Ising asymmetric ladder, with J₁, J₂, J₃, J₄, J₅ and h

Each cell of an infinite asymmetric ladder has spins a and b, each ±1. A prime marks a spin of the previous cell. The energy is the sum over cells of w = J₁ab + J₂aa′ + J₃bb′ + J₄ab′ + J₅ba′ − h(a + b). Bound the least energy per cell, E₀, over all sequences, for (J₁, J₂, J₃, J₄, J₅, h) = (3, 1, 1, 2, −2, 4), (6, 6, −1, 4, 1, 5) and (1, −6, 4, 5, −1, 6).

Write a cell (a, b) as U = ++, X = +−, Y = −+ or D = −−. A sequence is a walk v → v′ on 4 states, the last cell, and w(x) is the cost of appending x. For any function u, u(v′) − u(v) telescopes, so E₀ ≥ min [w + u(v′) − u(v)] over all steps. Any cycle's mean cost is an upper bound, and the best u reaches the minimum mean cycle.

For (3, 1, 1, 2, −2, 4), no step is cheaper than appending U to X, so E₀ ≥ 3 + 1 − 1 − 2 − 2 − 8 = −9. Let fₖ(v) = min [w + fₖ₋₁(v′)], with f₀ = 0, be the least cost of k steps from v.

v | w(U) | w(X) | w(Y) | w(D) | f₁ | f₂ | f₃ | f₄
U | −3 | 1 | −7 | 9 | −7 | −12 | −21 | −28
X | −9 | −1 | −5 | 15 | −9 | −16 | −21 | −30
Y | −1 | −5 | −1 | 7 | −5 | −14 | −21 | −26
D | −7 | −7 | 1 | 13 | −7 | −16 | −23 | −28

Cutting the walk into free pieces of k steps gives E₀ ≥ min fₖ/k = −9, −8, −23/3, −15/2. Karp's algorithm finds the cycle (UYX), which gives E₀ ≤ −7, leaving gaps of 10%, 5.0%, 3.3%, 2.5%. Gaps are relative to the full range of the energy per cell, from the minimum to the maximum mean cycle, 20. Take u = min [fₖ + 7k] over k = 0 to 4. Then no excess Δ = w + u(v′) − u(v) + 7 is negative:

v | u | Δ(U) | Δ(X) | Δ(Y) | Δ(D)
U | 0 | 4 | 6 | 0 | 14
X | −2 | 0 | 6 | 4 | 22
Y | 0 | 6 | 0 | 6 | 12
D | −2 | 2 | 0 | 10 | 20

Δ vanishes along X → U → Y → X, which repeats (UYX), so E₀ = (3J₅ − J₁ − J₂ − J₃ − J₄ − 2h)/3 = −7. No other cycle ties. A cheapest fault, …(UYX) YX (UYX)…, pays 4 on X → Y. Now vary h ≥ 0 alone. As E₀ is concave, certificates at the crossings and limits (not shown) prove the whole table.

a ground state | E₀ | range
(XY) | −5 | 0 ≤ h ≤ 1
(UYX) | (−13 − 2h)/3 | 1 ≤ h ≤ 7
(U) | 5 − 2h | h ≥ 7

For (6, 6, −1, 4, 1, 5), no step is cheaper than appending Y to U, so E₀ ≥ −6 − 6 − 1 − 4 + 1 = −16.

v | w(U) | w(X) | w(Y) | w(D) | f₁ | f₂ | f₃ | f₄
U | 6 | 4 | −16 | 6 | −16 | −24 | −40 | −48
X | 0 | −6 | −6 | 12 | −6 | −16 | −30 | −40
Y | −8 | −6 | −6 | 20 | −8 | −24 | −32 | −48
D | −14 | −16 | 4 | 26 | −16 | −30 | −38 | −54

So E₀ ≥ min fₖ/k = −16, −15, −40/3, −27/2. Karp's algorithm finds the cycle (UY), which gives E₀ ≤ −12, leaving gaps of 11%, 7.9%, 3.5%, 3.9%. Gaps are relative to the full range, 38. Take u = min [fₖ + 12k] over k = 0 to 4. Then no excess Δ = w + u(v′) − u(v) + 12 is negative:

v | u | Δ(U) | Δ(X) | Δ(Y) | Δ(D)
U | −4 | 18 | 20 | 0 | 16
X | 0 | 8 | 6 | 6 | 18
Y | 0 | 0 | 6 | 6 | 26
D | −6 | 0 | 2 | 22 | 38

Δ vanishes along Y → U → Y, which repeats (UY), so E₀ = J₃ − J₂ − h = −12. No other cycle ties. A cheapest fault, …(UY) Y (UY)…, pays 6 on Y → Y. Now vary h ≥ 0 alone.

a ground state | E₀ | range
(UY) | −7 − h | 0 ≤ h ≤ 23
(U) | 16 − 2h | h ≥ 23

For (1, −6, 4, 5, −1, 6), no step is cheaper than appending U to X, so E₀ ≥ 1 − 6 − 4 − 5 − 1 − 12 = −27.

v | w(U) | w(X) | w(Y) | w(D) | f₁ | f₂ | f₃ | f₄
U | −9 | −5 | 3 | 11 | −9 | −32 | −41 | −64
X | −27 | −7 | 5 | 29 | −27 | −36 | −59 | −68
Y | 5 | 5 | −7 | −3 | −7 | −22 | −31 | −54
D | −13 | 3 | −5 | 15 | −13 | −24 | −45 | −56

So E₀ ≥ min fₖ/k = −27, −18, −59/3, −17. Karp's algorithm finds the cycle (UX), which gives E₀ ≤ −16, leaving gaps of 34%, 6.3%, 11%, 3.1%. Gaps are relative to the full range, 32. Take u = min [fₖ + 16k] over k = 0 to 4. Then no excess Δ = w + u(v′) − u(v) + 16 is negative:

v | u | Δ(U) | Δ(X) | Δ(Y) | Δ(D)
U | 0 | 7 | 0 | 19 | 27
X | −11 | 0 | 9 | 32 | 56
Y | 0 | 21 | 10 | 9 | 13
D | 0 | 3 | 8 | 11 | 31

Δ vanishes along X → U → X, which repeats (UX), so E₀ = J₂ − J₃ − h = −16. No other cycle ties. A cheapest fault, …(UX) UUX (UX)…, pays 7 on U → U. Now vary J₂ alone.

a ground state | E₀ | range
(UX) | J₂ − 10 | J₂ ≤ 5/4
(UYX) | (−25 − J₂)/3 | 5/4 ≤ J₂ ≤ 2
(UD) | −7 − J₂ | J₂ ≥ 2